Lower bounds from smaller clusters, for charges (−2, −2, +3, +3, −2) of masses (5, 5, 1.5, 1.5, 1) in a plane

Five point charges move in a continuous plane, with H = Σ pᵢ²/2mᵢ + Σᵢ<ⱼ qᵢqⱼ/rᵢⱼ and ħ = 1. Particles 1 to 5 have charges −2, −2, +3, +3, −2 and masses 5, 5, 1.5, 1.5, 1. E is the bottom of the spectrum, at zero total momentum, with identical particles symmetric in space. Labels such as 13 name groups of particles. Bound E by splitting H.

Bounds are rounded outwards (lower ones down, upper ones up). Gaps, and percentages of them, come from the printed numbers.

If H is split into pieces, E is at least the sum of their ground energies. An attraction −g/r with kinetic energy νk²/2, where the momentum k is conjugate to the separation, has the ground energy −2g²/ν. An isolated pair has ν = 1/mᵢ + 1/mⱼ:
attracting pairs | g | ν | energy alone
13, 14, 23, 24 | 6 | 13/15 | −83.08
35, 45 | 6 | 5/3 | −43.2

Drop the repulsions (12, 15, 25, 34) and divide each particle's kinetic energy equally among its attractions. Rounded down, the pairs get ν₁₃ = ν₁₄ = ν₂₃ = ν₂₄ = 0.3222; ν₃₅ = ν₄₅ = 13/18, so E ≥ −2[4 × 36/0.3222 + 2 × 36/(13/18)] ≥ −1093.24. Better, particle 1 gives 0.5 to 13 and 0.5 to 14; 2 gives 0.5 to 23 and 0.5 to 24; 3 gives 0.5 to 13 and 0.5 to 23; 4 gives 0.5 to 14 and 0.5 to 24; 5 gives 0.5 to 35 and 0.5 to 45. Then ν₁₃ = ν₁₄ = ν₂₃ = ν₂₄ = 13/30; ν₃₅ = ν₄₅ = 0.5, and E ≥ −2[4 × 36/(13/30) + 2 × 36/0.5] ≥ −952.62.

At zero total momentum p₁ can be eliminated, and any combination Σcₙpₙ with cⱼ − cᵢ = 1 (and c₁ = 0) is conjugate to the separation of i and j. A semidefinite program picks
k₁₃ = 0.42p₂ + p₃ + 0.281p₄ + 0.433p₅, ν₁₃ = 0.565
k₁₄ = 0.42p₂ + 0.281p₃ + p₄ + 0.433p₅, ν₁₄ = 0.565
k₂₃ = −0.42p₂ + 0.58p₃ − 0.139p₄ + 0.012p₅, ν₂₃ = 0.565
k₂₄ = −0.42p₂ − 0.139p₃ + 0.58p₄ + 0.012p₅, ν₂₄ = 0.565
k₃₅ = −0.244p₃ + 0.065p₄ + 0.756p₅, ν₃₅ = 0.862
k₄₅ = 0.065p₃ − 0.244p₄ + 0.756p₅, ν₄₅ = 0.862
To three decimals, Σνk² is 0.399p₂² + 0.866p₃² + 0.866p₄² + 1.197p₅² + 0.399p₂·p₃ + 0.399p₂·p₄ + 0.4p₂·p₅ + 0.398p₃·p₄ + 0.399p₃·p₅ + 0.399p₄·p₅, and twice the kinetic energy is 0.4p₂² + 0.867p₃² + 0.867p₄² + 1.2p₅² + 0.4p₂·p₃ + 0.4p₂·p₄ + 0.4p₂·p₅ + 0.4p₃·p₄ + 0.4p₃·p₅ + 0.4p₄·p₅. Unrounded, the latter minus the former is positive semidefinite. So E ≥ −2[4 × 36/0.565 + 2 × 36/0.862] ≥ −676.79.

A triple can also keep part of a repulsion. Each takes a positive part of the kinetic form, which fixes its three ν (rounded here, with their shares of the isolated values; the rest of each is spent in triples that lack that pair). Its energy is at least inf (hφ)/φ for its Hamiltonian h and any φ > 0 (Barta). Here log φ is a polynomial of 255 terms in compactified distances, and Bernstein expansions verify the infimum. With optimized shares:
134 (and likewise 234): potential −2.94/r₁₃ − 2.94/r₁₄ + 3.915/r₃₄, with ν₁₃ = 0.3215 (37%), ν₁₄ = 0.3215 (37%), ν₃₄ = 0.0879 (6.6%). Its pair 13 alone would have −53.77, and the triple is above −54.443.
123 (and likewise 124): potential −1.86/r₁₃ − 1.86/r₂₃ + 2/r₁₂, with ν₁₃ = 0.2591 (30%), ν₂₃ = 0.2591 (30%), ν₁₂ = 0.0143 (3.6%). Its pair 13 alone would have −26.70, and the triple is above −32.953.
135 (and likewise 145, 235, 245): potential −1.2/r₁₃ − 2.34/r₃₅ + 2/r₁₅, with ν₁₃ = 0.1473 (17%), ν₃₅ = 0.4557 (27%), ν₁₅ = 0.1248 (10%). Its pair 35 alone would have −24.03, and the triple is above −24.433.
345: potential −1.32/r₃₅ − 1.32/r₄₅ + 1.17/r₃₄, with ν₃₅ = 0.3361 (20%), ν₄₅ = 0.3361 (20%), ν₃₄ = 0.0089 (0.67%). Its pair 35 alone would have −10.37, and the triple is above −14.787.
So E ≥ −2 × 54.443 − 2 × 32.953 − 4 × 24.433 − 14.787 ≥ −287.32.

From above, 300 correlated Gaussians give E ≤ −206.38, in ball arithmetic. Relative to that energy:
pieces | E ≥ | gap | seconds
pairs, equal shares | −1093.24 | 430% | –
pairs, tuned shares | −952.62 | 362% | –
pairs, mixed momenta | −676.79 | 228% | 0.04
triples | −287.32 | 39% | 220
Thus −287.32 ≤ E ≤ −206.38, from the row for triples. Triples close 83% of the gap that pairs leave.

The rest is uncertified. The triples' own trial energies add up to −283.79, so up to about 4.4% of their gap comes from bounding them, and the rest from the splitting. With the repulsions dropped, the best triples would give about −638. In the Gaussian state the repulsion is 56.8 (12), 72.9 (15, 25) and 102 (34), or 49% of the pairs' gap of 470.41. Each triple's mean in that state exceeds its bound. The last column is the loss, relative to |E|, of the best splitting without that triple and its copies.
triple | mean | excess, over all copies | loss without it
134 (×2) | −41.736 | 25.414 | 37%
123 (×2) | −24.181 | 17.544 | 27%
135 (×4) | −16.561 | 31.488 | 36%
345 | −8.312 | 6.475 | 1.2%

The relaxations' optimal ⟨1/r⟩, beside the Gaussian state's:
pairs | coupling | pairs' optimum | triples' optimum | Gaussians
12 | +4 | dropped | 10 | 14.2
13, 14, 23, 24 | −6 | 42.5 | 23 | 21.2
15, 25 | +4 | dropped | 6.7 | 9.11
34 | +9 | dropped | 7.4 | 11.3
35, 45 | −6 | 27.8 | 14 | 11.2